Closed-form bounds for a C₁₁H₁₁ radical with one hexagon in the Hubbard model

The molecule is C₁₁H₁₁, with the SMILES [CH2]C(C=C)=Cc1ccccc1. Its 11 carbons, numbered in that order, have one π orbital each, and the 11 bonds are 1–2–3–4, 5–6–…–11, 2–5 and 6–11. The Hamiltonian is H = −t Σ hᵢⱼ + U Σ nᵢ↑nᵢ↓, where hᵢⱼ = Σσ (c†ᵢσ cⱼσ + h.c.) hops along a bond. Here t = 1 and U = 3, so energies are in units of t.

We bracket E₀, the lowest energy of this finite lattice model with 11 π electrons, from the bond graph and its spectrum. Working figures are rounded, while bounds come from interval arithmetic.

Bounds are rounded outwards (lower ones down, upper ones up), and working figures to the nearest. Gaps and percentages come from the printed bounds, and a percentage after “at least” is rounded down.

The graph is bipartite, with the six atoms 1, 3, 5, 7, 9 and 11 on one sublattice and five on the other, so by Lieb's theorem the ground state has spin 1/2. Its adjacency matrix A has one zero eigenvalue, and the others are ±x, where y = x² solves y⁵ − 11y⁴ + 42y³ − 68y² + 47y − 11 = 0. So x = 2.1867, 1.8131, 1.2032, 1 and 0.6953. Dropping the repulsion gives E₀ ≥ −2Σx ≥ −13.797.

Langer and Mattis's bound splits H − 8.25 by spin, into two copies of Tσ + 0.75Σsᵢ(nᵢσ − ½), where Tσ is one spin's hopping and sᵢ = 2nᵢ,−σ − 1 = ±1 is conserved. With s the diagonal matrix of those signs, each is at least −½tr√(A² + 0.5625 − 0.75(As + sA)). Changing sign on one sublattice reverses only the last term, so by concavity it can be dropped:
E₀ ≥ 8.25 − tr√(A² + 0.5625) ≈ 8.25 − 2(2.3117 + 1.9621 + 1.4178 + 1.2500 + 1.0227) − 0.75 = −8.4286, and the certified bound is E₀ ≥ −8.429.

Counting closed walks avoids the eigenvalues. From tr A² = 22, Jensen's inequality gives E₀ ≥ 8.25 − 11√(2 + 0.5625) ≥ −9.359. The graph has 11 bonds, 13 two-bond paths, 14 three-bond paths, two three-armed stars and one 6-cycle, so tr A⁴ = 2×11 + 4×13 = 74 and tr A⁶ = 2×11 + 12×13 + 6×14 + 12×2 + 12×1 = 298. The Gauss rule with these moments of y = x² has nodes at the roots of 11y² − 55y + 36, 0.7745 and 4.2255, with weights 7.0938 and 3.9062. It can only overestimate √(y + 0.5625), whose fourth derivative is negative, so E₀ ≥ −8.500, which recovers 92% of the 0.930 that Jensen lost.

For upper bounds, let the two spins fill the negative levels of −A with opposite staggered potentials ±Δ. At Δ = 0.9, with ω = √(x² + Δ²), each eigenvalue ±x contributes −x²/ω to the hopping energy and Δ/ω to the total staggered moment.

x | eigenvalues | ω | x²/ω | Δ/ω
2.1867 | 2 | 2.365 | 2.022 | 0.381
1.8131 | 2 | 2.024 | 1.624 | 0.445
1.2032 | 2 | 1.503 | 0.963 | 0.599
1.0000 | 2 | 1.345 | 0.743 | 0.669
0.6953 | 2 | 1.137 | 0.425 | 0.792
0.0000 | 1 | 0.900 | 0.000 | 1.000

The hopping energy is −11.554, and the moment per atom is m = 0.6156. Each atom's double occupancy is (1 − mᵢ²)/4, and uneven moments only lower the total, so this spin-density wave's repulsion is at most 8.25(1 − m²) ≈ 5.124, and E₀ ≤ −6.430. A self-consistent unrestricted determinant reaches −6.494, with |n↑ − n↓| = 0.81 (1), 0.77 (4), 0.68 (5), 0.63 (3), 0.59 (7, 11), 0.57 (9), 0.56 (8, 10), 0.51 (2) and 0.47 (6) on the atoms in brackets.

A product of singlets puts the six-electron ground state on the hexagon {6, 7, 8, 9, 10, 11} (at most −4.4333) and the two-electron one on 2–5 and 3–4 (1.5 − √6.25 = −1.0000 each), and leaves one electron on atom 1. The other three bonds average to zero, so E₀ ≤ −6.433.

With the unrestricted determinant, −8.429 ≤ E₀ ≤ −6.494, a gap of 30% of that state's binding energy from separate atoms. A Lanczos vector over 213,444 determinants reaches −7.626, so at least 58% of that gap is on the upper side. Redoing the closed-form constructions at other U gives:

U | E₀ ≥ | ≤ spin-density wave | ≤ product of singlets | gap to the best of these
0.5 | −12.614 | −12.433 | −10.806 | 1.5%
1 | −11.560 | −11.082 | −9.724 | 4.3%
2 | −9.803 | −8.478 | −7.881 | 16%
4 | −7.344 | −5.084 | −5.325 | 38%
8 | −4.701 | −2.692 | −2.992 | 57%
16 | −2.622 | −1.367 | −1.552 | 69%